Quantum Max Cut on a closed ladder of 8 rungs with crossed diagonals, with weights

On 16 qubits, hᵢⱼ = (1 − SWAPᵢⱼ)/2 projects on a singlet. Bound the top eigenvalue λ of Σ w hᵢⱼ over the 40 edges:
w = 2 on 1–9, 2–10, 3–11, 4–12, 5–13, 6–14, 7–15, 8–16
w = 1 on the path 1–2–…–16, 1–8, 1–10, 1–16, 2–9, 2–11, 3–10, 3–12, 4–11, 4–13, 5–12, 5–14, 6–13, 6–15, 7–14, 7–16, 8–15, 9–16

Bounds are rounded outwards (lower ones down, upper ones up). Percentages come from the printed bounds.

Any state's score bounds λ from below. A maximum cut, {1,10…16} | {2…9}, misses 1–10, 1–16, 2–3, 2–9, 3–4, 4–5, 5–6, 6–7, 7–8, 8–9, 10–11, 11–12, 12–13, 13–14, 14–15, 15–16, and scores 32/2 as a product state. Singlets on the matching 1–9, 2–10, 3–11, 4–12, 5–13, 6–14, 7–15, 8–16 leave 1/4 on the other edges, and score 16 + 32/4 = 24.

From above, a star of d edges has Σh ≤ (d+1)/2, so the positive parts of 2⟨h⟩ − 1 form a fractional matching. Its dual, yᵢ + yⱼ ≥ w with y = 2 on {3,7,9,13} and 1 on {2,4,6,8,10,12,14,16} (0 elsewhere), gives λ ≤ (48 + 16)/2 = 32.

Squares of Hermitian operators are nonnegative, and expand by h² = h and {hᵢⱼ, hᵢₖ} = (hᵢⱼ + hᵢₖ − hⱼₖ)/2. Images are under the 4096 symmetries generated by (3 11), (8 16), (7 15), (6 14), (5 13), (4 12), (1 2)(3 8)(4 7)(5 6)(9 10)(11 16)(12 15)(13 14) and (1 8 7 6 5 4 3 2)(9 16 15 14 13 12 11 10).
  (3 − 2(h₁,₂ + h₁,₉ + h₂,₉))² = 9 − 6(h₁,₂ + h₁,₉ + h₂,₉), weight 1, 32 images
The weighted sum is ≥ 0, with constant 32×9 = 288. Each coefficient of −h should reach 12w:
  32 edges like 1–2: 2×6 = 12
  8 edges like 1–9: 4×6 = 24
So λ ≤ 288/12 = 24.

The matching state attains this, so λ = 24 exactly, and the stars are 33% off. At level k of a hierarchy, a semidefinite program finds the best sum of squares of degree-k polynomials in Paulis or swaps:
  Pauli level 1 (5 moments): λ ≤ 24.00001, <0.001% off
  swap level 1 (59 moments): λ ≤ 24.00001, <0.001% off

Total spin 8 scores 0. For each lower total spin S, the top eigenvalue, and its bound from swap level 1 with ⟨hS²⟩ = S(S+1)⟨h⟩ imposed:
  S = 7, irrep [15,1], dimension 16 − 1 = 15: 4; bound 4.767
  S = 6, irrep [14,2], dimension 120 − 16 = 104: 8.000; bound 9.246
  S = 5, irrep [13,3], dimension 560 − 120 = 440: 12.000; bound 13.306
  S = 4, irrep [12,4], dimension 1820 − 560 = 1260: 16.000; bound 16.807
  S = 3, irrep [11,5], dimension 4368 − 1820 = 2548: 18.000; bound 19.662
  S = 2, irrep [10,6], dimension 8008 − 4368 = 3640: 20.000; bound 21.824
  S = 1, irrep [9,7], dimension 11440 − 8008 = 3432: 22.000; bound 23.274
  S = 0, irrep [8,8], dimension 12870 − 11440 = 1430: 24.000; bound 24.001
Only S = 0 has a bound reaching λ.